Weighted clusters for the spin-1/2 Heisenberg model on a six-coordinated hexagonal net, J = (1, 1)

Spins 1/2 sit on an infinite six-coordinated hexagonal net. Its 3D cell has three sites (A1 to A3), and A2(1,0,0) is A2 shifted by (1,0,0) cells. Each cell's nine bonds form two symmetry classes:
class 1, J₁ = 1: A1–A2, A1–A2(1,0,0), A1–A3(0,0,−1), A1–A3(0,−1,−1), A2–A3, A2–A3(−1,−1,0) (making a connected net)
class 2, J₂ = 1: A1–A1(0,0,1), A2–A2(0,0,1), A3–A3(0,0,1) (making chains)
H = Σ J Sᵢ·Sⱼ counts each bond once, with ħ = 1. Bound the ground-state energy per site, e.

Bounds are rounded outwards (lower ones down, upper ones up), and a tiny safety margin can shift even round values. Gaps and percentages come from the printed numbers.

Let c₁, c₂ be the means of ⟨S·S⟩ over each class. Then e = 2c₁ + c₂. Adding angular momenta shows 4c₁ + 2c₂ ≥ −2 on a six-arm star (A1, A2, A1(0,0,1), A1(0,0,−1), A2(1,0,0), A3(0,0,−1), A3(0,−1,−1)). Multiplying by 0.5 gives e ≥ −1.0000.

Any state bounds e from above. These repeat a unit along the given cell vectors, perhaps with commuting or disjoint gates on top, so that interval arithmetic can evaluate them on the infinite lattice.
optimized unit | repeated by | e ≤
six unentangled spins | (1,0,0) (0,1,0) (0,0,2) | −0.75 + 10⁻⁶
six spins with 18 commuting gates exp(−iθSᶻSᶻ), one a bond, in local axes | (1,0,0) (0,1,0) (0,0,2) | −0.8848
one 12-site cluster | (1,0,0) (0,1,0) (0,0,4) | −0.8345
two 12-site clusters joined by six 4-site gates | (1,2,0) (1,0,2) (1,0,−2) | −0.8810

For Anderson's cluster bound, spread one cell's total couplings, 6 for c₁ and 3 for c₂, over the matching terms in a cluster, to make an operator W. Averaged over its symmetry copies, ⟨W⟩ = 3e in the ground state, so e ≥ λ/3 for its lowest eigenvalue λ. The weights can be tuned, and other terms added with weights that cancel over equivalent places, since neither changes that average. These are six of 47 clusters tried with tuned weights, each the best trade-off of bound and simplicity in its size range, except III, picked as a weaker contrast:
I, A1 with four of its six neighbours: A1, A1(0,0,−1), A1(0,0,1), A3(0,0,−1), A2
II, A1 with its six neighbours: A1, A1(0,0,1), A1(0,0,−1), A2, A2(1,0,0), A3(0,0,−1), A3(0,−1,−1)
III, a class-2 bond with eight of its ten neighbours: A1, A1(0,0,1), A2, A3, A2(1,0,0), A3(0,−1,0), A2(0,0,1), A3(0,0,−1), A2(1,0,1), A3(0,−1,−1)
IV, A1 with its six neighbours and four further sites: A1, A1(0,0,1), A1(0,0,−1), A2, A2(1,0,0), A3(0,0,−1), A3(0,−1,−1), A1(1,0,0), A1(−1,0,0), A1(0,1,0), A1(0,−1,0)
V, A1 with its six neighbours and six further sites: A1, A1(0,0,1), A1(0,0,−1), A1(0,0,2), A1(0,0,−2), A2, A2(1,0,0), A3(0,0,−1), A3(0,−1,−1), A2(0,0,1), A2(1,0,1), A3(0,0,−2), A3(0,−1,−2)
VI, A1 with its six neighbours and eight further sites: A1, A1(0,0,1), A1(0,0,−1), A2, A2(1,0,0), A3(0,0,−1), A3(0,−1,−1), A3, A2(0,0,−1), A3(0,−1,0), A2(1,0,−1), A2(0,0,1), A2(1,0,1), A3(0,0,−2), A3(0,−1,−2)

The table has certified lower bounds on e, with the number of free weights in brackets. The gap is from a row's best bound to the best trial state's energy, relative to that energy's magnitude, 0.8848.
cluster | sites | bonds by class | equal weights | tuned weights | added pair terms | added four-site terms | gap | seconds
I | 5 | 2+2 | −1.1754 | none free | −1.1658 (1) | none free | 32% | <0.1
II | 7 | 4+2 | −1.0001 | none free | −1.0001 (1) | none free | 13% | <0.1
III | 10 | 10+5 | −1.1527 | −1.0801 (3) | −1.0801 (5) | −1.0801 (14) | 22% | 0.3
IV | 11 | 8+2 | −1.3188 | −1.0001 (1) | −1.0001 (4) | none free | 13% | 0.3
V | 13 | 8+8 | −1.1376 | −0.9993 (3) | −0.9945 (10) | not run | 12% | 1
VI | 15 | 16+10 | −1.0433 | −0.9894 (5) | −0.9708 (16) | not run | 9.7% | 12
On VI, tuned weights close 34% of the gap from −1.0433 and added pair terms 12%. The 7 sites of II beat the 10 of III by 0.08.

Number the sites of II from 1 to 7. Equal weights put 1.5 for c₁ on 1–4, 1–5, 1–6, 1–7; 1.5 for c₂ on 1–2, 1–3. For total Sᶻ = 1/2, 3/2, 5/2, 7/2, W's lowest levels are −3.0000, −3.0000, −3.0000, 2.2500. Interval Cholesky factorization proves W ≥ −3.0001, so e ≥ −1.0001.

The best lower bound is the table's entry for VI with added pair terms, whose certificate isn't printed. So −0.9708 ≤ e ≤ −0.8848, which is 0.1348 to 0.2208 below the unentangled state's −0.75. Quantum Monte Carlo on 1296 sites at temperature 1/40 gives an uncertified −0.9045 ± 0.0002, 77% of the way from the lower bound to the upper.
uncertified mean | optimum of cluster VI | best trial state | difference × coefficient in e
c₁ | −0.3256 | −0.2949 | 0.0614
c₂ | −0.3195 | −0.2949 | 0.0246
The last column adds up to 0.0860, which is cluster VI's gap.

Retuning cluster V, without added terms, at other values of J₂ gives these bounds, beside its uncertified means:
J₂ | e ≥ | c₁ | c₂
0.25 | −0.7909 | −0.37 | −0.20
0.5 | −0.8495 | −0.36 | −0.26
0.75 | −0.9204 | −0.35 | −0.30
1.25 | −1.0842 | −0.32 | −0.35
1.5 | −1.1741 | −0.31 | −0.37
2 | −1.3651 | −0.29 | −0.39
Used as a trial state at another J₂, the original ground state has energy e + (c₂)(J₂ − 1), which can't be below that row's bound. Since e ≤ −0.8848, J₂ = 2 gives c₂ ≥ (−1.3651 + 0.8848)/1 ≥ −0.481 and J₂ = 0.25 gives c₂ ≤ (−0.7909 + 0.8848)/(−0.75) ≤ −0.125.